Grand potential of free fermions on the square lattice with two types of bond at T = 1

The infinite square lattice has a site at each integer (r₁,r₂). Sites that differ by (1,0) share a bond of type 1, and those that differ by (0,1) share a bond of type 2. Spinless fermions hop with the one-particle matrix h, whose elements are −2 on type 1 and −1 on type 2, with site energies 2 measured from the chemical potential. With Boltzmann's constant 1, bound W = 1 − T ln 2 − Ω, where Ω is the grand potential per site.

Bounds are rounded outwards (lower ones down, upper ones up), and the gaps between them come from the printed numbers.

Over h's eigenvalues ε, Ω = ⟨ε⟩/2 − T⟨ln 2cosh(ε/2T)⟩. So W is the mean of g(x) = ln cosh((1/2)√x) over the spectrum of x = h². As a sum of T ln(1 + x/ν²) over Matsubara frequencies ν, g has derivatives of alternating sign. The largest absolute row sum of h is 8, so x ≤ 64.

Summing the squares in a row of hᵏ gives the diagonal of h²ᵏ.
h²: 3×2² + 2×1² = 14; h⁴: 14² + 2×8² + 8×4² + 2×1² = 454; h⁶: 68² + 2×60² + 2×39² + 6×24² + 4×12² + 2×8² + 6×6² + 2×1² = 19244; h⁸: 454² + 2×352² + 2×248² + 4×216² + 2×208² + 4×96² + 2×76² + 2×64² + 4×48² + 4×32² + 4×24² + 2×16² + 6×8² + 2×1² = 923206.

For k = 0, 1, …, the moments mₖ = ⟨xᵏ⟩ begin 1, 14, 454, 19244, 923206, 47358244, 2531570716, 139161291416. The means of (64 − x)xᵏ begin 50, 442, 9812, 308410, 11726940, 499356900.

A Gauss, Radau or Lobatto rule replaces the spectrum by a few weighted nodes with the same moments up to order K, fixing none, one or both ends of x's range as nodes. The others are the roots of a polynomial that is orthogonal under the weight which vanishes at those ends. The rule integrates a Hermite interpolant of g, whose remainder has one sign, so rules with a node at 0 give lower bounds and the others upper bounds.
K = 1: Lobatto gives (25/32) g(0) + (7/32) g(64), so W ≥ 0.723.
   Gauss gives g(14), so W ≤ 1.202.
K = 2: Radau gives (129/227) g(0) + (98/227) g(227/7), so W ≥ 0.931.
   Radau gives 0.90645 g(221/25) + (129/1379) g(64) ≈ 0.7644 + 0.3094, so W ≤ 1.074.
K = 3: Lobatto gives 0.4701 g(0) + 0.47632 g(4906/221) + 0.053532 g(64) ≈ 0 + 0.796 + 0.177, so W ≥ 0.973.
   Gauss, from the roots of 43x² − 2148x + 10550, gives 0.7821 g(5.522) + 0.21789 g(44.432) ≈ 0.4481 + 0.5754, so W ≤ 1.024.
K = 4: Radau, from the roots of 5275x² − 349009x + 4066999, gives 0.3874 g(0) + 0.48045 g(15.099) + 0.1321 g(51.06) ≈ 0 + 0.6102 + 0.3805, so W ≥ 0.990.
   Radau, from the roots of 24603x² − 923633x + 3336823, gives 0.6983 g(4.050) + 0.2667 g(33.49) + 0.03502 g(64) ≈ 0.306 + 0.588 + 0.116, so W ≤ 1.010.
K = 5: Lobatto, from the roots of x² − 53.873314x + 498.17864, gives 0.3422 g(0) + 0.469763 g(11.8567) + 0.1640958 g(42.01661) + 0.02399 g(64) ≈ 0 + 0.49794 + 0.41834 + 0.07934, so W ≥ 0.9956.
   Gauss, from the roots of 1575723x³ − 128191102x² + 2410600707x − 5872863002, gives 0.60630 g(2.8543) + 0.300726 g(23.9276) + 0.092974 g(54.572) ≈ 0.19463 + 0.52932 + 0.27903, so W ≤ 1.0030.

Gaps are relative to the last row's midpoint, W ≈ 0.999, and some odd K are skipped.
K | W ≥ | W ≤ | gap/W
6 | 0.9978 | 1.0008 | 0.30%
7 | 0.9986 | 0.9999 | 0.13%
8 | 0.99897 | 0.99948 | 0.051%
10 | 0.999174 | 0.999264 | 0.0090%
12 | 0.999208 | 0.999226 | 0.0018%
14 | 0.9992152 | 0.9992184 | 0.00032%
16 | 0.99921647 | 0.99921707 | 6.0×10⁻⁵%
These rules and 20 exact moments took 0.1 s. The high-temperature series begins 7/4 − 227/96 + 4811/720 − 7847251/322560 ≈ −18.26, with growing terms. Over a range of T, K = 8 gives:
T | W ≥ | W ≤
4 | 0.405895 | 0.405896
2 | 0.692690 | 0.692693
1 | 0.99897 | 0.99948
1/2 | 1.2265 | 1.2363
1/4 | 1.354 | 1.390

The derivatives of ½√x tanh(√x/2T) and of √x alternate too. At K = 16, the first gives the energy −0.4019250 ≤ ⟨H − μN⟩ ≤ −0.4019173 per site, hence for the entropy s = (⟨H − μN⟩ − Ω)/T, 0.2904386 ≤ s ≤ 0.2904470. The second gives −0.543 ≤ Ω ≤ −0.517 at T = 0.